The three lowest ¹P° levels of O⁶⁺, with the nucleus screened at κ = 0.03

Two electrons move in continuous space around a fixed nucleus of charge 8. In atomic units,
H = p₁²/2 + p₂²/2 − 8exp(−0.03r₁)/r₁ − 8exp(−0.03r₂)/r₂ + 1/r₁₂.
The ¹P° sector has L = 1, odd parity and symmetry in the positions of 1 and 2. Its continuum starts at E∞, the screened 1s energy of O⁷⁺. Enclose its lowest levels E₁ ≤ E₂ ≤ E₃, relative to the binding energies Bₖ = E∞ − Eₖ, taking the bound on E₄ from a homotopy.

Bounds and the final ranges are rounded outwards (lower ends down, upper ends up), but Ritz values along the path to the nearest. Gaps, shortfalls and margins come from the printed numbers, unless stated otherwise.

The start. Dropping 1/r₁₂ leaves H(0), two electrons in −8exp(−0.03r)/r. Counting nodes in interval arithmetic gives −31.76067333 ≤ E∞ ≤ −31.76067332. Every other orbital lies above −7.8, and twice that exceeds E∞, so below E∞ one electron stays in 1s. Screening raises a level by between 0 and 0.24:
orbital | Coulomb | screened ≥ | Coulomb + 0.24
2p | −8.0000 | −7.7624 | −7.7600
3p | −3.5556 | −3.3212 | −3.3156
4p | −2.0000 | −1.7701 | −1.7600
5p | −1.2800 | −1.0557 | −1.0400
6p | −0.8889 | −0.6712 | −0.6489
7p | −0.6531 | −0.4430 | −0.4131
8p | −0.5000 | −0.2982 | −0.2600
9p | −0.3951 | −0.2022 | −0.1551
Adding E∞, the lowest ¹P° levels of H(0) are at least −39.524 (1s2p), −35.082 (1s3p), −33.531 (1s4p), −32.817 (1s5p), −32.432 (1s6p), −32.204 (1s7p), −32.059 (1s8p) and −31.963 (1s9p).

The homotopy. H(t) = H(0) + t/r₁₂ increases with t, so a lower bound on a level holds for all later t. Each step picks a t at which level j is still under the known bound ρ on level j + 1, and bounds level j by Temple's inequality, Eⱼ ≥ ⟨H⟩ − σ²/(ρ − ⟨H⟩), for a function of 156 terms with variance σ². It starts from H(0)'s level 5, and rounds each bound down:
t | known | ⟨H(t)⟩ | σ² | new
1 | E₅ ≥ −32.432 | −32.5160 | 4.57e-5 | E₄ ≥ −32.517
So the index falls from 5 to 4, and that level's Ritz value at t = 1 is −32.516.

The lowest Ritz values along the path, in the homotopy's space of 156 terms:
t | E₁ | E₂ | E₃ | E₄
0 | −39.523 | −35.082 | −33.531 | −32.816
0.25 | −39.013 | −34.859 | −33.406 | −32.737
0.5 | −38.522 | −34.644 | −33.286 | −32.661
0.75 | −38.051 | −34.436 | −33.170 | −32.587
1 | −37.598 | −34.236 | −33.058 | −32.516

Temple and Lehmann. Take the bound on E₄ as ρ = −32.517. No level lies between E₃ and ρ, so (H − E₃)(H + 32.517) ≥ 0. Any ψ with ⟨H⟩ < −32.517 and variance σ² then gives E₃ ≥ ⟨H⟩ − σ²/(−32.517 − ⟨H⟩). Temple's bound uses the third Rayleigh–Ritz function, and Lehmann's the function that maximizes the right-hand side, among
ψ = [w₂P(Ω) + w₁P(Ω − 2)] exp(−8r₁ − 2.3r₂) + w₂P(Ω − 2) exp(−12r₁ − 12r₂) + (1 ↔ 2),
where wⱼ = xⱼ + iyⱼ, and each P(n) is any polynomial of degree n in r₁, r₂, r₁₂ (absent for n < 0). The table gives the Ritz upper bound, that function's variance, the two lower bounds, and the gap from Lehmann to Ritz.
Ω | terms | Ritz | σ² | Temple | Lehmann | gap/B₃ | seconds
1 | 4 | −1.1 | 458 | – | – | – | 0.04
2 | 12 | −32.5893 | 6.74 | −126 | −34.4 | 1.4 | 0.2
3 | 28 | −33.0153 | 0.855 | −34.8 | −33.22 | 0.16 | 0.3
4 | 55 | −33.0543 | 0.147 | −33.33 | −33.072 | 0.014 | 0.6
5 | 96 | −33.0580 | 0.0122 | −33.081 | −33.0595 | 0.0012 | 2
6 | 154 | −33.05827 | 0.00101 | −33.0602 | −33.05841 | 1.1e-4 | 4
Up to Ω = 1 the Ritz value exceeds −32.517, so no lower bound is given. Interval arithmetic certifies −33.05841 ≤ E₃ ≤ −33.05827, and the upper bound gives the scale B₃ ≈ 1.298.

A certificate of 10 terms:
ψ = (1 − 0.763r₂ + 0.125r₁₂ − 1.34r₂² − 0.0872r₁₂² + 0.734r₂³ + 0.0277r₂r₁₂²) w₂ exp(−8r₁ − 2.3r₂) + (0.0109) w₁ exp(−8r₁ − 2.3r₂) + (1.09r₁ + 1.3r₁₂) w₂ exp(−12r₁ − 12r₂) + (1 ↔ 2)
has ⟨H⟩ ≈ −32.996 and σ² ≈ 0.135. Subtracting 0.135/0.479 gives E₃ ≥ −33.28, which is 0.17 B₃ short of the upper bound. Refitting without each term in turn, with unrounded coefficients, multiplies the shortfall by 3.5, 1.4, 1.4, 4.5, 1.3, 5.6, 1.2, 1.1, 1.2, 1.5.

Uncertified moments of three trial functions for E₃, where a cusp is the mean logarithmic slope of ψ at contact:
function | Ritz, Ω = 2 | Lehmann, Ω = 2 (mostly level 2) | Ritz, Ω = 6
⟨r₁⟩ = ⟨r₂⟩ | 1.128 | 1.085 | 1.747
⟨r₁₂⟩ | 2.076 | 1.992 | 3.312
⟨1/r₁₂⟩ | 0.9573 | 0.6619 | 0.4392
cusp in r₁ (Kato's value: −8) | −7.938 | −8.004 | −8.000

Level 2. The lower bound on E₃, rounded down, now serves as ρ = −33.06, with
ψ = [w₂P(Ω) + w₁P(Ω − 2)] exp(−8r₁ − 3r₂) + w₂P(Ω − 2) exp(−12r₁ − 12r₂) + (1 ↔ 2).
Ω | terms | Ritz | σ² | Temple | Lehmann | gap/B₂ | seconds
1 | 4 | −33.764 | 4.02 | −39.5 | −37.8 | 1.6 | 0.04
2 | 12 | −34.205 | 0.726 | −34.84 | −34.40 | 0.079 | 0.2
3 | 28 | −34.234 | 0.107 | −34.326 | −34.259 | 0.010 | 0.3
4 | 55 | −34.2363 | 0.00814 | −34.2433 | −34.2394 | 0.0013 | 0.7
5 | 96 | −34.23641 | 8.86e-4 | −34.23717 | −34.23676 | 1.4e-4 | 2
6 | 154 | −34.2364138 | 7.09e-5 | −34.236475 | −34.236446 | 1.3e-5 | 4
At Ω = 2, by the unrounded values, Lehmann gives up about 0.013 in ⟨H⟩ to cut σ² from 0.726 to 0.226. So −34.236446 ≤ E₂ ≤ −34.2364138, and the upper bound gives the scale B₂ ≈ 2.476.

A certificate of 9 terms:
ψ = (1 − 0.84r₂ + 0.27r₁₂ − 0.11r₁r₂ + 0.1r₁r₁₂ − 0.24r₁₂² − 0.46r₂³ − 0.26r₂²r₁₂ + 0.22r₂r₁₂²) w₂ exp(−8r₁ − 3r₂) + (1 ↔ 2)
has ⟨H⟩ ≈ −34.2319 and σ² ≈ 0.0666. Subtracting 0.0666/1.1719 gives E₂ ≥ −34.289, which is 0.021 B₂ short of the upper bound. Refitted without each term in turn, the shortfall grows by factors of 20, 5.9, 3.3, 1.1, 1.1, 2.6, 3.3, 1.2, 1.5.

Where the slack in E₂ is. By quadrature, each range of the larger distance holds these shares of the Ritz function's probability and variance:
max(r₁, r₂) | probability at Ω = 5 | σ² at Ω = 2 | σ² at Ω = 5
below 0.06 | < 0.1% | 5.4% | 7.4%
0.06 to 0.3 | 1.7% | 62.5% | 39.6%
0.3 to 2 | 61.2% | 28.1% | 47.2%
2 to 5 | 37.1% | 4.0% | 5.7%
above 5 | < 0.1% | < 0.1% | 0.1%

Level 1. The lower bound on E₂, rounded down, now serves as ρ = −34.24, with
ψ = [w₂P(Ω) + w₁P(Ω − 2)] exp(−8r₁ − 5.9r₂) + w₂P(Ω − 2) exp(−12r₁ − 12r₂) + (1 ↔ 2).
Ω | terms | Ritz | σ² | Temple | Lehmann | gap/B₁ | seconds
0 | 1 | −34.6324 | 67.6 | −207 | −207 | 30 | 0.03
1 | 4 | −37.1420 | 12.8 | −41.6 | −39.0 | 0.32 | 0.04
2 | 12 | −37.5461 | 3.51 | −38.7 | −37.67 | 0.021 | 0.2
3 | 28 | −37.5937 | 0.472 | −37.74 | −37.6027 | 0.0015 | 0.4
4 | 55 | −37.59771 | 0.0412 | −37.610 | −37.59832 | 1.0e-4 | 0.8
5 | 96 | −37.597967 | 0.00279 | −37.59880 | −37.598013 | 7.9e-6 | 2
6 | 154 | −37.5979807 | 1.58e-4 | −37.598028 | −37.5979847 | 6.9e-7 | 4
At Ω = 2, by the unrounded values, Lehmann gives up about 0.069 in ⟨H⟩ to cut σ² from 3.51 to 0.612. So −37.5979847 ≤ E₁ ≤ −37.5979807, and the upper bound gives the scale B₁ ≈ 5.837.

A certificate of 8 terms:
ψ = (r₂ − 0.34r₁r₂ + 0.32r₁r₁₂ + 1.1r₂³) w₂ exp(−8r₁ − 5.9r₂) + (0.17 − 0.23r₂) w₁ exp(−8r₁ − 5.9r₂) + (0.037 + 0.19r₁₂) w₂ exp(−12r₁ − 12r₂) + (1 ↔ 2)
has ⟨H⟩ ≈ −37.5606 and σ² ≈ 0.320. Subtracting 0.320/3.3206 gives E₁ ≥ −37.657, which is 0.010 B₁ short of the upper bound. Refitted without each term in turn, the shortfall grows by factors of 50, 3.6, 3.7, 12, 16, 5.4, 1.3, 1.7.

What mattered for E₁. With the space at Ω = 5 restricted in one way at a time, the unrounded bounds lie this far from the unrounded Ritz value at Ω = 6, in units of B₁:
restriction | terms | Ritz above | Lehmann below
full space | 96 | 2.2e-6 | 5.5e-6
without exp(−12r₁ − 12r₂) | 76 | 1.0e-5 | 2.7e-5
no r₁₂ in P | 41 | 0.0012 | 0.031
even powers of r₁₂ in P | 60 | 1.5e-4 | 0.018
P linear in r₁₂ | 68 | 3.8e-5 | 0.0028
P quadratic in r₁₂ | 84 | 3.6e-6 | 1.9e-4
only the factor w₂ | 76 | 5.3e-6 | 9.5e-6

What the starting level buys:
start at t = 0 | steps in t | E₄ ≥ | margin over E₃'s upper bound, in B₃
E₄ ≥ −32.817 | none | −32.817 | 0.19
E₅ ≥ −32.432 | 1 | −32.517 | 0.42
E₆ ≥ −32.204 | 1, 1 | −32.517 | 0.42
E₇ ≥ −32.059 | 0.935, 1, 1 | −32.517 | 0.42
E₈ ≥ −31.963 | 0.81, 1, 1, 1 | −32.517 | 0.42

What follows. One unit of energy is about 27.211 eV, and the approximate values come from the lower ends. The last 2 columns show how far each lower bound falls short of the best upper one, divided by that level's scale.
k | Bₖ | ≈ Bₖ in eV | H(0) | Lehmann
1 | 5.8373073 to 5.8373114 | 159 | 0.33 | 6.9e-7
2 | 2.4757404 to 2.4757727 | 67.4 | 0.34 | 1.3e-5
3 | 1.29759 to 1.29774 | 35.3 | 0.36 | 1.1e-4
The fourth ¹P° level is bound by at most 0.76.